Building the Kantorovich potential of five electrons on 9 sites of a Lieb lattice

A finite lattice model has five electrons, at most one per site. The sites are A (1,0), B (0,1), C (1,1), D (2,1), E (3,1), F (1,2), G (3,2), H (0,3), J (2,3):

    A
  B C D E
    F   G
  H   J

The softened Coulomb pair energy 180/(r + 1) is rounded to w = 90, 75, 60, 56, 47, 45, 43, 39 at squared distances r² = 1, 2, 4, 5, 8, 9, 10, 13. The mean occupations are ρ = A 0.4, B 0.6, C 0.5, D 0.4, E 0.3, F 0.9, G 0.4, H 0.9, J 0.6. A plan is a mixture of configurations (lists of occupied sites) with these means, and V is the least mean repulsion of any plan. No quantum state with these occupations has less.

The pair energies are
   B  C  D  E  F  G  H  J
A 75 90 75 56 60 47 43 43
B    90 60 45 75 43 60 47
C       90 60 90 56 56 56
D          90 75 75 47 60
E             56 90 39 56
F                60 75 75
G                   43 75
H                      60

Given any potential u on the sites, call a configuration's repulsion minus its sum of u its net energy. If c is the lowest of the 126 net energies, averaging gives V ≥ c + Σ u_i ρ_i. Start from the Hartree potential Σ_{j≠i} w_ij ρ_j, rounded: u = A 274, B 279, C 331, D 314, E 271, F 297, G 267, H 232, J 266. The lowest is ACEHJ, with c = 559 − 274 − 331 − 271 − 232 − 266 = −815, so V ≥ −815 + 1391.9 = 576.9.

If every lowest configuration has at most k electrons in a set S, but ρ(S) > k, raising u on S by δ gains δ(ρ(S) − k), until a fuller configuration ties. Each step scans many sets for an S with a large gain. It lists the configurations that are lowest, then one that ties with them soonest and its present net energy. A site written twice counts double, and is raised by 2δ.
1. S = FH has ρ = 1.8 but gets 1 from ACEHJ. ADFGH has 2 there, at 600 − 274 − 314 − 297 − 267 − 232 = −784, so δ = 31. Now u = (274, 279, 331, 314, 271, 328, 267, 263, 266), c = −846, V ≥ 601.7.
2. S = ABCDFJ has ρ = 3.4 but gets 3 from ACEHJ, ADFGH. ADFHJ has 4 there, at 613 − 274 − 314 − 328 − 263 − 266 = −832, so δ = 14. Now u = (288, 293, 345, 328, 271, 342, 267, 263, 280), c = −888, V ≥ 607.3.
3. S = BFH has ρ = 2.4 but gets at most 2 from ACEHJ, ADFGH, ADFHJ. BDFGH has 3 there, at 613 − 293 − 328 − 342 − 267 − 263 = −880, so δ = 8. Now u = (288, 301, 345, 328, 271, 350, 267, 271, 280), c = −904, V ≥ 610.5.
4. S = BCFHJ has ρ = 3.5 but gets at most 3 from ADFGH, ADFHJ, BDFGH. BCDHJ has 4 there, at 626 − 301 − 345 − 328 − 271 − 280 = −899, so δ = 5. Now u = (288, 306, 350, 328, 271, 355, 267, 276, 285), c = −919, V ≥ 613.
5. S = CFH has ρ = 2.3 but gets 2 from ADFHJ, BCDHJ, BCEHJ, BDFGH. ACFGH has 3 there, at 620 − 288 − 350 − 355 − 267 − 276 = −916, so δ = 3. Now u = (288, 306, 353, 328, 271, 358, 267, 279, 285), c = −925, V ≥ 613.9.
6. S = ABEFGHJ has ρ = 4.1 but gets at most 4 from ACFGH, ADFHJ, BCDHJ, BCEHJ, BDFGH. ABEFJ has 5 there, at 588 − 288 − 306 − 271 − 358 − 285 = −920, so δ = 5. Now u = (293, 311, 353, 328, 276, 363, 272, 284, 290), c = −945, V ≥ 614.4.
7. S = EFGHJ has ρ = 3.1 but gets 3 from ABEFJ, ACFGH, ADFHJ, BCEHJ, BDFGH. AEFHJ has 4 there, at 563 − 293 − 276 − 363 − 284 − 290 = −943, so δ = 2. Now u = (293, 311, 353, 328, 278, 365, 274, 286, 292), c = −951, V ≥ 614.6.
8. S = ABBCFFGHHJJ has ρ = 7.3 but gets 7 from ABEFJ, ACFGH, ADFHJ, AEFHJ, BCEHJ, BDFGH, CEFHJ. ABFGH has 8 there, at 581 − 293 − 311 − 365 − 274 − 286 = −948, so δ = 3. Now u = (296, 317, 356, 328, 278, 371, 277, 292, 298), c = −972, V ≥ 615.5.

The lowest configurations can now be mixed into ρ, and such a plan attains the bound:
probability | configuration | repulsion | sum of u
0.3 | ACFGH | 90 + 60 + 47 + 43 + 90 + 56 + 56 + 60 + 75 + 43 = 620 | 1592
0.3 | BDFHJ | 60 + 75 + 60 + 47 + 75 + 47 + 60 + 75 + 75 + 60 = 634 | 1606
0.1 | ABEFJ | 75 + 56 + 60 + 43 + 45 + 75 + 47 + 56 + 56 + 75 = 588 | 1560
0.1 | BCEHJ | 90 + 45 + 60 + 47 + 60 + 56 + 56 + 39 + 56 + 60 = 569 | 1541
0.1 | BDFGH | 60 + 75 + 43 + 60 + 75 + 75 + 47 + 60 + 75 + 43 = 613 | 1585
0.1 | CEFHJ | 60 + 90 + 56 + 56 + 56 + 39 + 56 + 75 + 75 + 60 = 623 | 1595
Hence V = 0.3·620 + 0.3·634 + 0.1·588 + 0.1·569 + 0.1·613 + 0.1·623 = 615.5, which is 80.86 below the mean field, Σ_{i<j} w_ij ρ_i ρ_j = 696.36. Relative to that 80.86, the gap was 48% initially, 10% after step 2, 3.1% after step 4, 1.4% after step 6 and 1.1% after step 7.

A state with this density exceeds V by its mean net energy above c. The next configurations are ABEFH (2 above), BCEFJ (2 above), ACEFH (4 above), BCEFH (4 above), BEFHJ (4 above) and ABDFJ (7 above), which ties with three others. So any state with this density, quantum or classical, whose repulsion is at most 615.7 has at least 90% of its probability on the nine lowest ones.